Choosing moments to bound the energy of a C₁₀H₁₀ dianion with one square in the Hubbard model

The neutral parent is C₁₀H₁₀, with the SMILES C=CC=C(C=C)C1=CC=C1. Its 10 carbons, numbered in that order, have one π orbital each, and the 10 bonds are 1–2–3–4–5–6, 7–8–9–10, 4–7 and 7–10. The Hamiltonian is H = −Σ tᵢⱼhᵢⱼ + U Σ nᵢ↑nᵢ↓, where hᵢⱼ = Σσ (c†ᵢσ cⱼσ + h.c.) hops along a bond. The hopping tᵢⱼ is 1.1 on 1–2, 3–4 and 5–6, 0.9 on 2–3, 4–5 and 4–7, and 1 on the other bonds, with U = 1.

E₀ is the lowest energy of this finite lattice model with 12 π electrons. Which of 11 families of constraints raise a lower bound on it most cheaply?

Bounds are rounded outwards (lower ones down, upper ones up). Unless stated otherwise, gaps and percentages come from the printed numbers.

The Hückel levels are ±2.239, ±1.714, ±1.287, ±0.673 and 0 (twice), so 12 free electrons close a shell below a gap of 0.673, at a total of −11.83. With the interaction, the best determinant found gives E₀ ≤ −8.13928, and a Lanczos vector of spin 0 over 44,100 determinants gives E₀ ≤ −8.30453. Their difference, 0.16525, serves as the correlation energy.

A ground state makes the matrix ⟨A†B⟩ positive semidefinite for A, B in any list of operators, and has ⟨A†(Σnᵢ − 12)⟩ = 0, so the least ⟨H⟩ under these conditions is a lower bound. The first list has 1, cᵢσ, nᵢ, nᵢ↑nᵢ↓, cᵢ↑cᵢ↓, the spins Sᵢ and their adjoints. Averaging over spin rotations and the symmetry (8↔10) leaves 276 unknown moments, and the bound is −9.82567. No state has the optimal moments found. They make atom 5 empty, single and double with probabilities p₀ = 0.000, p₁ = 1.000 and p₂ = 0.000, for which Cauchy–Schwarz limits √(⟨h₄₅⟩² + ⟨h₅₆⟩²) to √(8p₁)(√p₀ + √p₂) = 0.00, yet they have √(0.728² + 1.858²) = 2.00.

At atom 4 the equations of motion are
  [c₄↑, H] = −1.1c₃↑ − 0.9c₅↑ − 0.9c₇↑ + n₄↓c₄↑,
  [n₄↓c₄↑, H] = n₄↓c₄↑ − 1.1(n₄↓c₃↑ − S⁻₄c₃↓ + c†₃↓c₄↑c₄↓) − 0.9(n₄↓c₅↑ − S⁻₄c₅↓ + c†₅↓c₄↑c₄↓) − 0.9(n₄↓c₇↑ − S⁻₄c₇↓ + c†₇↓c₄↑c₄↓).
They suggest some of these 11 candidates, each taken together with adjoints, spin-rotated images and i ↔ j:
- Hubbard operators: nᵢ↓cᵢ↑ on the 10 atoms
- bond hops: c†ᵢσ cⱼσ′ on the 10 bonds
- spin-dressed electrons: Sᶻᵢcⱼ↑ + S⁻ᵢcⱼ↓ on the 10 bonds
- charge-dressed electrons: nᵢcⱼ↑ on the 10 bonds
- pair-dressed holes: c†ⱼ↓cᵢ↑cᵢ↓ on the 10 bonds
- assisted hops: Σσ (nᵢ,−σ − ½)c†ᵢσ cⱼσ on the 10 bonds
- spin-dressed Hubbard operators: Sᶻᵢ(nⱼ↓ − ½)cⱼ↑ + S⁻ᵢ(nⱼ↑ − ½)cⱼ↓ on the 10 bonds
- distant spin dressings: Sᶻᵢcₖ↑ + S⁻ᵢcₖ↓ on the 10 pairs i, k two bonds apart
- distant charge dressings: nᵢcₖ↑ on the 10 pairs i, k two bonds apart
- two-site density matrices: ρ ⪰ 0 on the 10 bonds
- three-site density matrices: ρ ⪰ 0 on the 12 connected triples

Each round tries every candidate left. The table gives the share of the remaining gap that it closes, and in brackets the moments that it adds. Of those that close at least 2% and a third of the round's largest share, the best per added moment is kept. A row ends when its family is kept. We stop after six rounds. Figures for sets whose bounds aren't printed use unrounded values.

candidate | round 1 | round 2 | round 3 | round 4 | round 5 | round 6
Hubbard operators | 89% (110) | 84% (86)
bond hops | 75% (303) | 58% (287) | 6% (287) | 12% (259) | 8% (225) | 11% (187)
spin-dressed electrons | 0% (254) | 52% (230) | 57% (346)
charge-dressed electrons | 45% (254) | 31% (230) | 30% (346) | 27% (521) | 24% (679) | 31% (587)
pair-dressed holes | 64% (238) | 45% (222) | 20% (338) | 31% (511) | 30% (669) | 36% (567)
assisted hops | 43% (527) | 16% (503) | 0.3% (494) | <0.1% (494) | 1% (494) | 2% (328)
spin-dressed Hubbard operators | 0% (290) | 33% (266) | 17% (346) | 30% (478) | 38% (678) | 39% (576)
distant spin dressings | 0% (270) | 1% (270) | 55% (357) | 65% (553)
distant charge dressings | 0% (267) | 5% (267) | 29% (354) | 27% (582) | 16% (722) | 20% (668)
two-site density matrices | 44% (24)
three-site density matrices | 76% (678) | 58% (654) | 39% (628) | 46% (526) | 47% (490)

round | added | moments | largest block | seconds for the kept set | E₀ ≥ | gap/correlation energy
1 | two-site density matrices | 300 | 18 | 0.3 | −9.15479 | 515%
2 | Hubbard operators | 386 | 18 | 0.3 | −8.43783 | 81%
3 | spin-dressed electrons | 732 | 34 | 0.8 | −8.36212 | 35%
4 | distant spin dressings | 1285 | 51 | 2.8 | −8.32476 | 12%
5 | three-site density matrices | 1775 | 51 | 6.6 | −8.31532 | 6.5%
6 | spin-dressed Hubbard operators | 2351 | 67 | 13 | −8.31114 | 4.0%

The spin-dressed electrons work together with the two-site density matrices: they raise the bound by under 0.001 in round 1, but by 0.442 in round 2. Once the Hubbard operators are in, the gain from bond hops falls from 0.490 to 0.009. Leaving one family out of the final set multiplies its gap by 1.00 (two-site density matrices), 12 (Hubbard operators), 2.9 (spin-dressed electrons), 4.0 (distant spin dressings), 1.89 (three-site density matrices) and 1.63 (spin-dressed Hubbard operators).

Here are some uncertified moments of the optima found, beside the symmetry-averaged trial state's. Spin correlations are left out where the energy needn't fix them yet.

moment | round 1 | round 2 | round 6 | trial state
⟨n₁⟩ | 1.142 | 1.145 | 1.130 | 1.130
⟨n₂⟩ | 1.047 | 1.053 | 1.032 | 1.030
⟨n₃⟩ | 1.153 | 1.210 | 1.204 | 1.205
⟨n₄⟩ | 1.050 | 1.085 | 1.048 | 1.045
⟨n₅⟩ | 0.998 | 1.020 | 1.003 | 1.002
⟨n₁↑n₁↓⟩ | 0.222 | 0.249 | 0.270 | 0.272
⟨n₂↑n₂↓⟩ | 0.160 | 0.238 | 0.228 | 0.228
⟨n₃↑n₃↓⟩ | 0.188 | 0.305 | 0.328 | 0.331
⟨n₄↑n₄↓⟩ | 0.110 | 0.248 | 0.246 | 0.246
⟨n₅↑n₅↓⟩ | 0.123 | 0.211 | 0.208 | 0.207
⟨h₁₂⟩ | 1.564 | 1.644 | 1.696 | 1.701
⟨h₂₃⟩ | 1.189 | 0.994 | 0.927 | 0.922
⟨h₃₄⟩ | 1.218 | 1.281 | 1.356 | 1.360
⟨h₄₅⟩ | 0.965 | 0.792 | 0.720 | 0.714
⟨h₄₇⟩ | 0.996 | 0.998 | 1.029 | 1.029
⟨S₁·S₂⟩ | – | – | −0.340 | −0.341
⟨S₂·S₃⟩ | – | – | −0.098 | −0.094
⟨S₃·S₄⟩ | – | – | −0.208 | −0.207
⟨S₄·S₅⟩ | – | – | −0.059 | −0.057

The mean occupations per one-electron orbital, each rounded on its own, are:

level | round 1 | round 2 | round 6 | trial state
−2.239 | 1.999 | 1.999 | 1.994 | 1.994
−1.714 | 1.999 | 1.996 | 1.991 | 1.991
−1.287 | 1.973 | 1.986 | 1.984 | 1.983
−0.673 | 1.989 | 1.967 | 1.977 | 1.978
0.000 | 1.993 | 1.891 | 1.979 | 1.986
0.673 | 0.026 | 0.228 | 0.048 | 0.035
1.287 | 0.020 | 0.020 | 0.020 | 0.020
1.714 | 0.005 | 0.012 | 0.016 | 0.015
2.239 | 0.002 | 0.008 | 0.012 | 0.012

With the multipliers checked in interval arithmetic, the families kept give −8.31114 ≤ E₀ ≤ −8.30453. For other values of U, here is the bracket with the first list and Hubbard operators, and the share of it that one more family closes.

U | 2 | 4 | 8 | 16
E₀ ≤ | −5.104 | 0.528 | 10.086 | 27.122
E₀ ≥ | −5.639 | −0.747 | 8.077 | 24.675
bond hops | 14% | 14% | 11% | 8%
spin-dressed electrons | 64% | 62% | 62% | 62%
charge-dressed electrons | 34% | 34% | 38% | 44%
pair-dressed holes | 14% | 13% | 8% | 4%
assisted hops | 14% | 24% | 40% | 58%
spin-dressed Hubbard operators | 16% | 22% | 31% | 42%
distant spin dressings | 55% | 47% | 37% | 29%
distant charge dressings | 20% | 13% | 11% | 10%
two-site density matrices | 24% | 31% | 42% | 57%
three-site density matrices | 60% | 64% | 67% | 71%